Density-matrix bounds for H₂BNCO as O–C–N bends, (4e, 4o)

The model geometry is planar C2v, with these bond lengths in Å: C–O 1.17; C–N 1.20; B–N 1.41; each B–H 1.20. Angles: O–C–N 180°, C–N–B 180°, H1–B–N 119°. From there the angle O–C–N is set to θ = 90°, 105°, 120°, 135°, 150°, 165° and 180°, the two arms turning rigidly in the molecular plane, so that the dihedral H1–B–C–O is 180°. At each point H is the Coulomb Hamiltonian of 4 electrons in the 4 natural orbitals of a ¹A′ CASSCF/cc-pVDZ solution, with 12 inner orbitals (12 a′) kept full. This finite model is defined by its integrals in double precision, and its lower bounds say nothing about the continuum.

Orbitals at 165° (Cs labels; main atomic weights; outer means beyond the valence shells):
1 (a″): π(C–N); N 2p 56%, C 2p 31%
2 (a″): mixed π; O 2p 71%, N 2p 16%
3 (a″): π*(C–O, C–N); C 2p 57%, O 2p 20%
4 (a″): partly outer

E(θ) is H's lowest singlet eigenvalue, in millihartree (mEh) from −193.063 hartree. The correlation energy will mean its depth below the restricted Hartree–Fock solution of H that is reached from Φ, the closed-shell determinant of these orbitals with most weight in that state. How do the lower bounds hold up along this path, and do MP2 or coupled cluster fall below them?

Energy bounds are rounded outwards (lower ones down, upper ones up), and MP2, CCSD and CCSD(T) energies towards E. The bounds' gaps, and the percentages that follow, come from the printed numbers, and are rounded up where marked ≤.

⟨H⟩ is linear in the one- and two-electron density matrices (the moments), so its minimum under conditions that every state obeys is a lower bound, here certified in interval arithmetic. The minimizing moments are called the optimum. With annihilators a, occupations n = a†a and their total N, ⟨B†B⟩ ≥ 0 for any linear combination B of monomials aa (D), a†a† (Q) or a†a (G). For aaa (T1) or a†aa (T2), the three-electron terms cancel in ⟨B†B + BB†⟩ ≥ 0. The moments are spin-invariant, and obey the sum rules ⟨X(N − 4)⟩ = ⟨XS_z⟩ = 0 for X = 1 or a†a.

Full CI gives the trial state Ψ (¹A′), which is numerically exact, so the gaps below are the lower bounds' own slack.
θ | natural occupations | weight of Φ | correlation energy | E ≤
90° | 1.99 1.97 0.02 0.02 | 0.98 | 30.4 | 230.048
105° | 1.98 1.95 0.05 0.02 | 0.96 | 41.2 | 184.130
120° | 1.98 1.96 0.04 0.02 | 0.97 | 37.3 | 91.513
135° | 1.98 1.96 0.04 0.01 | 0.97 | 35.3 | 28.088
150° | 1.98 1.96 0.04 0.01 | 0.97 | 34.4 | −11.907
165° | 1.98 1.97 0.04 0.01 | 0.97 | 34.0 | −34.053
180° | 1.98 1.97 0.04 0.01 | 0.98 | 33.9 | −41.142

Lower bounds, with each gap as a share of the correlation energy:
θ | DQ | DQG | DQG+T1 | DQG+T1+T2
90° | 217.27 (42%) | 229.431 (2.0%) | 230.041 (0.023%) | 230.047 (≤ 0.0033%)
105° | 165.76 (45%) | 182.763 (3.3%) | 184.109 (0.051%) | 184.129 (≤ 0.0025%)
120° | 76.30 (41%) | 90.547 (2.6%) | 91.500 (0.035%) | 91.512 (≤ 0.0027%)
135° | 16.02 (34%) | 27.464 (1.8%) | 28.082 (0.017%) | 28.087 (≤ 0.0029%)
150° | −21.85 (29%) | −12.347 (1.3%) | −11.911 (0.012%) | −11.908 (≤ 0.0030%)
165° | −42.82 (26%) | −34.408 (1.0%) | −34.057 (0.012%) | −34.054 (≤ 0.0030%)
180° | −49.53 (25%) | −41.472 (0.97%) | −41.146 (0.012%) | −41.143 (≤ 0.0030%)
mean seconds | 0.02 | 0.03 | 0.04 | 0.1

Next is the DQG optimum, uncertified. An eigenvalue is the least value of a condition's mean square over B with coefficients of norm 1 (– if above −10⁻⁵).
θ | DQG gap | largest difference from Ψ's occupations | T1 eigenvalue | T2 eigenvalue | gap closed by T1
90° | 0.617 | 0.0012 | −0.0012 | −0.0019 | 99%
105° | 1.367 | 0.0024 | −0.0029 | −0.0046 | 98%
120° | 0.966 | 0.0017 | −0.0019 | −0.0029 | 99%
135° | 0.624 | 0.0012 | −0.0012 | −0.0017 | 99.0%
150° | 0.440 | 0.0009 | −0.00079 | −0.0011 | 99.1%
165° | 0.355 | 0.0007 | −0.00060 | −0.00083 | 99%
180° | 0.330 | 0.0006 | −0.00055 | −0.00076 | 99%

At 90°, Ψ has the leading weights |2200⟩ 0.980, |2020⟩ 0.0086, |1102⟩ 0.0032 (digits are occupations of that point's natural orbitals, in order). The DQG optimum violates T1, for example on orbitals 1 [π(C–O, C–N, B–N)], 2 [mixed π], 3 [π*(C–O, C–N)] and 4 [π*(B–N)]. Take B₁ = a₄↑a₂↓a₁↑ and B₂ = a₃↓a₂↑a₁↑ (braces are anticommutators).
rounded mean of | Ψ | DQG
{B₁†, B₁} = n₁↑n₂↓n₄↑ + (1−n₁↑)(1−n₂↓)(1−n₄↑) = 1 − n₁↑ − n₂↓ − n₄↑ + n₁↑n₂↓ + n₁↑n₄↑ + n₂↓n₄↑ | 0.0028 | 0.0019
{B₂†, B₂} = n₁↑n₂↑n₃↓ + (1−n₁↑)(1−n₂↑)(1−n₃↓) | 0.0001 | 0.0000
{B₁†, B₂} = [n₁↑ + (1−n₁↑)]a†₂↓a†₄↑a₃↓a₂↑ = a†₂↓a†₄↑a₃↓a₂↑ | 0.0004 | 0.0010
In the last column B₂ has a mean square of about zero, which by Cauchy–Schwarz leaves no room for such a cross term. For B = B₁ − 2B₂, ⟨B†B + BB†⟩ = 0.0019 + 4×0.0000 − 4×0.0010 = −0.0021, against 0.0016 in Ψ. Alone, this 2×2 block gives E ≥ 229.669, closing 39% of the gap.

At 105°, where the DQG gap is largest in mEh, Ψ has the leading weights |2200⟩ 0.964, |2020⟩ 0.025, |0202⟩ 0.0065. The DQG optimum violates T1, for example on orbitals 1 [π(C–N, B–N)], 2 [π(C–O)], 3 [π*(C–O)] and 4 [π*(B–N)]. Take B₁ = a₄↑a₂↑a₁↓ and B₂ = a₃↓a₂↑a₁↑.
rounded mean of | Ψ | DQG
{B₁†, B₁} = n₁↓n₂↑n₄↑ + (1−n₁↓)(1−n₂↑)(1−n₄↑) = 1 − n₁↓ − n₂↑ − n₄↑ + n₁↓n₂↑ + n₁↓n₄↑ + n₂↑n₄↑ | 0.0016 | 0.0012
{B₂†, B₂} = n₁↑n₂↑n₃↓ + (1−n₁↑)(1−n₂↑)(1−n₃↓) | 0.0003 | 0.0001
{B₁†, B₂} = [n₂↑ + (1−n₂↑)]a†₁↓a†₄↑a₃↓a₁↑ = a†₁↓a†₄↑a₃↓a₁↑ | 0.0006 | 0.0014
In the last column the cross term's size exceeds the Cauchy–Schwarz limit √(0.0012×0.0001) = 0.0003. For B = B₁ − B₂, ⟨B†B + BB†⟩ = 0.0012 + 0.0001 − 2×0.0014 = −0.0015, against 0.0007 in Ψ. Alone, this 2×2 block gives E ≥ 183.216, closing 33% of the gap.

At 165°, Ψ has the leading weights |2200⟩ 0.975, |2020⟩ 0.014, |0220⟩ 0.0030. The DQG optimum violates T1, for example on orbitals 1 [π(C–N)], 2 [mixed π] and 3 [π*(C–O, C–N)]. Take B₁ = a₃↑a₂↑a₁↓ and B₂ = a₃↓a₂↑a₁↑.
rounded mean of | Ψ | DQG
{B₁†, B₁} = n₁↓n₂↑n₃↑ + (1−n₁↓)(1−n₂↑)(1−n₃↑) = 1 − n₁↓ − n₂↑ − n₃↑ + n₁↓n₂↑ + n₁↓n₃↑ + n₂↑n₃↑ | 0.00160 | 0.00127
{B₂†, B₂} = n₁↑n₂↑n₃↓ + (1−n₁↑)(1−n₂↑)(1−n₃↓) | 0.00004 | −0.00001
{B₁†, B₂} = [n₂↑ + (1−n₂↑)]a†₁↓a†₃↑a₃↓a₁↑ = a†₁↓a†₃↑a₃↓a₁↑ | 0.00018 | 0.00041
The last column's −0.00001 for B₂ is already impossible, and the cross term makes it worse. For B = B₁ − 2B₂, ⟨B†B + BB†⟩ = 0.00127 − 4×0.00001 − 4×0.00041 = −0.00041, against 0.00104 in Ψ. Alone, this 2×2 block gives E ≥ −34.360, closing 14% of the gap.

MP2, CCSD (iterated from the CISD amplitudes) and CCSD(T) are floating-point values for the same H, on the restricted Hartree–Fock solution that Φ relaxes to.
θ | HOMO–LUMO gap (hartree) | MP2 | CCSD | CCSD(T)
90° | 0.97 | 240.0 | 230.108 | 230.068
105° | 0.75 | 199.4 | 184.276 | 184.183
120° | 0.81 | 104.5 | 91.658 | 91.564
135° | 0.84 | 40.0 | 28.214 | 28.132
150° | 0.85 | −0.4 | −11.794 | −11.869
165° | 0.86 | −22.7 | −33.948 | −34.018
180° | 0.86 | −29.8 | −41.039 | −41.108
All the values shown lie above the upper bounds, and so above E.

One point's lower bound and another's upper bound enclose E(90°) − E(180°), which the trial energies put at 271.19.
conditions | at least | at most | width over that
DQG | 229.431 − (−41.142) = 270.573 | 230.048 − (−41.472) = 271.52 | 0.35%
DQG+T1 | 230.041 − (−41.142) = 271.183 | 230.048 − (−41.146) = 271.194 | 0.0041%
DQG+T1+T2 | 230.047 − (−41.142) = 271.189 | 230.048 − (−41.143) = 271.191 | 0.00074%
DQG proves that 180° is the lowest of these points in this orbital space, whereas DQ cannot rule out 165°.